Second-order bounds on the C4–C5 π bond order in phenyl isocyanate

Phenyl isocyanate, C₇H₅NO, has the SMILES O=C=Nc1ccccc1, whose order numbers its heavy atoms. It is held planar, with these (y, z) in Å: O1 (−0.43, 4.27), C2 (−0.01, 3.17), N3 (0.56, 2.10), C4 (0.27, 0.73), C5 (−1.05, 0.25), C6 (−1.28, −1.12), C7 (−0.21, −2.03), C8 (1.10, −1.54), C9 (1.34, −0.17). Hydrogens lie on the outer bisectors, with C–H = 1.09 Å. Ĥ is the Coulomb Hamiltonian of 8 of its 10 valence π electrons (54 electrons in all are frozen) in 8 orbitals: π₂² π₃² π₄² π₅² of Hartree–Fock (RHF) in 6-31G, and the 4 virtual π combinations closest to the STO-3G space. Its rounded integrals define a finite-basis problem, not the continuum one. Energies are in Eh, with totals counted from E(RHF) = −397.129 Eh. The Fock levels are π₂ −0.543 (24% on C4), π₃ −0.461 (32% on N3), π₄ −0.356 (28% on C5), π₅ −0.327 (27% on C7), π₆ 0.178, π₇ 0.216 (28% on C6), π₈ 0.304 (35% on C2) and π₉ 0.449 (19% on C4). Percentages are uncertified weights of orbitals on atoms and, below, of vectors in excitations i → a of the RHF determinant (only the largest are listed).

ψ is the lowest of 1764 ¹A′ states (in Cs), and A is the C4–C5 π bond order, ½(u†v + v†u) summed over spin, for their atomic p_x orbitals u and v. Operators are projected on these states. Atomic orbitals are the valence STO-3G functions, projected on all valence π orbitals, inactive ones included, and Löwdin-orthogonalized. Enclose ⟨A⟩ in ψ with a width quadratic in the error of the trial states φ: configuration interaction with at most a given number of unpaired electrons, the seniority. A sharp floor under the second level may be used. Bounds are rounded outwards. Widths are taken from the printed bounds; other table entries, intermediate steps and diagnostics use unrounded values.

As exceptions, shares of the width and ratios quoted in the text come from the printed numbers. The bound s on the sine of φ's angle to ψ is rounded up.

The one-electron matrix of A has the rounded eigenvalues −0.497, 0 (×6), 0.484, and the frozen electrons add 0.025. Filling the unrounded ones from either end with 4 pairs gives A₋ = −0.97 ≤ A ≤ A₊ = 1. The second ¹A′ level (35% π₄ → π₆), rounded down, is β = 0.143. A verified Cholesky factorization of Ĥ − β plus a rank-one term proves that only ψ lies below it (this step needs the whole matrix, and is not timed below). Let E and a be the means in φ, r = (Ĥ − E)φ, σ = ‖r‖ and f = (A − a)φ. By Temple and Eckart, the sine of φ's angle to ψ is at most s = σ/√(σ² + (β − E)²).

For x ⊥ φ, subtracting [Ĥ, |x⟩⟨φ| − |φ⟩⟨x|] from A leaves ⟨A⟩ unchanged since ψ is an eigenstate (the hypervirial theorem). In φ, the mean becomes a′ = a − 2⟨r, x⟩ and the spread ρ = ‖f − Kx‖, where K is Ĥ − E projected off φ. Splitting ψ along and across φ then puts ⟨A⟩ between a′ ∓ 2sρ + s²(A∓ − a′ ∓ 2σ‖x‖), and solving Kx ≈ f removes the term linear in s.

Seniority 6 has E = −0.0852 and σ = 0.02586, so s = 0.02586/√(0.02586² + 0.2282²) ≈ 0.113. It has a = 0.5986, ‖f‖ = 0.4638 and ⟨r, f⟩ = 1.58×10⁻⁵. On f, K has mean 0.54110 and root mean square 0.62007, so the best multiple is x = (0.54110/0.62007²) f = 1.41 f, with ρ = 0.4638×√(1 − (0.54110/0.62007)²) ≈ 0.23. With x minimizing ρ among m vectors f, Kf, …:
m | ms | ρ | ‖x‖ | a′ | 2sρ | lower | upper
0 | – | 0.464 | 0 | 0.5986 | 0.104 | 0.47 | 0.71
1 | 9 | 0.226 | 0.653 | 0.5986 | 0.0510 | 0.52 | 0.66
2 | 17 | 0.134 | 0.988 | 0.5975 | 0.0301 | 0.546 | 0.634
4 | 27 | 0.0509 | 1.26 | 0.5984 | 0.0115 | 0.566 | 0.616
8 | 40 | 0.00679 | 1.34 | 0.5982 | 0.00153 | 0.575 | 0.606
16 | 59 | 5.60×10⁻⁵ | 1.34 | 0.5982 | 1.26×10⁻⁵ | 0.577 | 0.605

At m = 8 the bounds are 0.5982 − 0.00153 − 0.0127×(1.568 + 0.069) and 0.5982 + 0.00153 + 0.0127×(0.402 + 0.069). The two terms in ρ are then 9.9% of the width, against 87% at m = 0. The last x is 29% π₄ → π₆, 28% π₅ → π₇ and 7.2% π₂ → π₇, and its largest contribution to a′ − a is −0.00043 (π₂ π₃ π₄ π₅ → π₆ π₇ π₈ π₉).

Diagonalization gives 0.598, from which these errors are counted. Each row uses the first m within 15% of its best width (before clipping to A's range), and the last column divides its width by 0.0366, the distance from RHF's 0.6347 to the uncertified true 0.5981 (A₋ or A₊ marks a bound no better than that):
φ | dimension | σ | s | error of a | of the last a′ | width at m = 0 | m used | lower | upper | relative width
RHF | 1 | 0.261 | 0.877 | 0.037 | 0.037 | 2.0 | 0 | A₋ | A₊ | 54
seniority 0 | 70 | 0.231 | 0.807 | 0.031 | 0.025 | 2.0 | 0 | A₋ | A₊ | 54
seniority 2 | 630 | 0.209 | 0.762 | 0.024 | 0.020 | 1.9 | 1 | −0.8 | A₊ | 49
seniority 4 | 1470 | 0.0461 | 0.199 | 0.0015 | 0.00043 | 0.45 | 8 | 0.528 | 0.623 | 2.6
seniority 6 | 1750 | 0.0259 | 0.113 | 0.00053 | 0.00010 | 0.24 | 8 | 0.575 | 0.606 | 0.85

For RHF and seniority 0 the commutator gains less than 15%. From seniority 0 to seniority 6, s falls 7.1-fold, the plain width 8.3-fold and the corrected one 64-fold. The RHF value, 0.6347, is first excluded by seniority 4, and seniority 6 proves that correlation in this space lowers ⟨A⟩ by 0.029 to 0.058. Of the uncertified shift, −0.0366, changes of occupation (chiefly π₄ −0.083, π₅ −0.083, π₆ +0.078, π₇ +0.084 and π₈ +0.041) supply −0.0335. The other −0.0031 is off-diagonal, A_pq times the density matrix, with its largest terms from π₆–π₈ (2×0.0463×(−0.0193) ≈ −0.0018), π₂–π₅ (2×0.155×(−0.00539) ≈ −0.0017) and π₃–π₆ (2×0.0560×0.0105 ≈ 0.0012).